Closed-form bounds for a C₂₂H₁₆ hydrocarbon with four hexagons in the Hubbard model

The molecule is C₂₂H₁₆, with the SMILES C=C(c1ccccc1)c1ccc2cc3ccccc3cc2c1. Its 22 carbons, numbered in that order, have one π orbital each, and the 25 bonds are 1–2–…–8, 9–10–…–22, 2–9, 3–8, 9–22, 12–21 and 14–19. The Hamiltonian is H = −t Σ hᵢⱼ + U Σ nᵢ↑nᵢ↓, where hᵢⱼ = Σσ (c†ᵢσ cⱼσ + h.c.) hops along a bond. Here t = 1 and U = 8, so energies are in units of t.

We bracket E₀, the lowest energy of this finite lattice model with 22 π electrons, from the bond graph and its spectrum. Working figures are rounded, while bounds come from interval arithmetic.

Bounds are rounded outwards (lower ones down, upper ones up), and working figures to the nearest. Gaps and percentages come from the printed bounds, and a percentage after “at least” is rounded down.

The graph is bipartite, with the 11 atoms 1, 3, 5, 7, 9, 11, 13, 15, 17, 19 and 21 on one sublattice and 11 on the other, so by Lieb's theorem the ground state has spin 0. Its adjacency matrix A has no zero eigenvalues, and the eigenvalues are ±x, where y = x² solves y¹¹ − 25y¹⁰ + 265y⁹ − … − 64 = 0. So x = 2.4486, 2.2468, 2, 1.6655, 1.4142, 1.2822, 1 (three times), 0.6244 and 0.3856. Dropping the repulsion gives E₀ ≥ −2Σx ≥ −30.135.

At half filling the repulsion equals 4Σ(nᵢ − 1)². Give each atom all of its repulsion and half of each hop. Its d neighbours act as one orbital with hopping √d/2, so that star's lowest energy is 2 − √(4 + d). With one of degree 1, 14 of degree 2 and seven of degree 3, E₀ ≥ −0.2361 − 14×0.4495 − 7×0.6458 = −11.0497.

Langer and Mattis's bound splits H − 44 by spin, into two copies of Tσ + 2Σsᵢ(nᵢσ − ½), where Tσ is one spin's hopping and sᵢ = 2nᵢ,−σ − 1 = ±1 is conserved. With s the diagonal matrix of those signs, each is at least −½tr√(A² + 4 − 2(As + sA)). Changing sign on one sublattice reverses only the last term, so by concavity it can be dropped:
E₀ ≥ 44 − tr√(A² + 4) ≈ 44 − 2(3.1616 + 3.0080 + 2.8284 + 2.6027 + 2.4495 + 2.3757 + 3×2.2361 + 2.0952 + 2.0368) = −10.5324, and the certified bound is E₀ ≥ −10.533.

Counting closed walks avoids the eigenvalues. From tr A² = 50, Jensen's inequality gives E₀ ≥ 44 − 22√(25/11 + 4) ≥ −11.100. The graph has 25 bonds, 35 two-bond paths, 48 three-bond paths, seven three-armed stars and four 6-cycles, so tr A⁴ = 2×25 + 4×35 = 190 and tr A⁶ = 2×25 + 12×35 + 6×48 + 12×7 + 12×4 = 890. The Gauss rule with these moments of y = x² has nodes at the roots of y² − 6y + 5, 1.000 and 5.000, with weights 15.000 and 7.000. It can only overestimate √(y + 4), whose fourth derivative is negative, so E₀ ≥ −10.542, which recovers 98% of the 0.567 that Jensen lost.

For upper bounds, let the two spins fill the negative levels of −A with opposite staggered potentials ±Δ. At Δ = 3.7, with ω = √(x² + Δ²), each eigenvalue ±x contributes −x²/ω to the hopping energy and Δ/ω to the total staggered moment.

x | eigenvalues | ω | x²/ω | Δ/ω
2.4486 | 2 | 4.4369 | 1.3513 | 0.8339
2.2468 | 2 | 4.3288 | 1.1662 | 0.8547
2.0000 | 2 | 4.2059 | 0.9510 | 0.8797
1.6655 | 2 | 4.0576 | 0.6836 | 0.9119
1.4142 | 2 | 3.9611 | 0.5049 | 0.9341
1.2822 | 2 | 3.9159 | 0.4198 | 0.9449
1.0000 | 6 | 3.8328 | 0.2609 | 0.9654
0.6244 | 2 | 3.7523 | 0.1039 | 0.9861
0.3856 | 2 | 3.7200 | 0.0400 | 0.9946

The hopping energy is −12.0068, and the moment per atom is m = 0.93055. Each atom's double occupancy is (1 − mᵢ²)/4, and uneven moments only lower the total, so this spin-density wave's repulsion is at most 44(1 − m²) ≈ 5.8994, and E₀ ≤ −6.107. A self-consistent unrestricted determinant reaches −6.117, with |n↑ − n↓| = 0.97 (1), 0.94 (4, 5, 6, 7, 8, 10, 11, 13, 15, 16, 17, 18, 20, 22) and 0.91 (2, 3, 9, 12, 14, 19, 21) on the atoms in brackets.

A product of singlets puts the six-electron ground state on the hexagons {3, 4, 5, 6, 7, 8}, {9, 10, 11, 12, 21, 22} and {14, 15, 16, 17, 18, 19} (at most −2.0481 each) and the two-electron one on 1–2 (4 − √20 = −0.4721), and leaves one electron on each of atoms 13 and 20. The other six bonds average to zero, so E₀ ≤ −6.616.

With the product of singlets, −10.533 ≤ E₀ ≤ −6.616, a gap of 59% of that state's binding energy from separate atoms. A matrix-product state of bond dimension 200 reaches −7.954, so at least 34% of that gap is on the upper side. The ground state is also a trial state at any other U′, with energy E₀ + (U′ − 8)D, where D = Σ⟨nᵢ↑nᵢ↓⟩. Langer and Mattis's bound is −16.269 at U′ = 4 and −5.189 at U′ = 18.5, so (−5.189 + 7.954)/10.5 ≤ D ≤ (−7.954 + 16.269)/4. The mean double occupancy D/22 therefore lies between 0.011 and 0.095.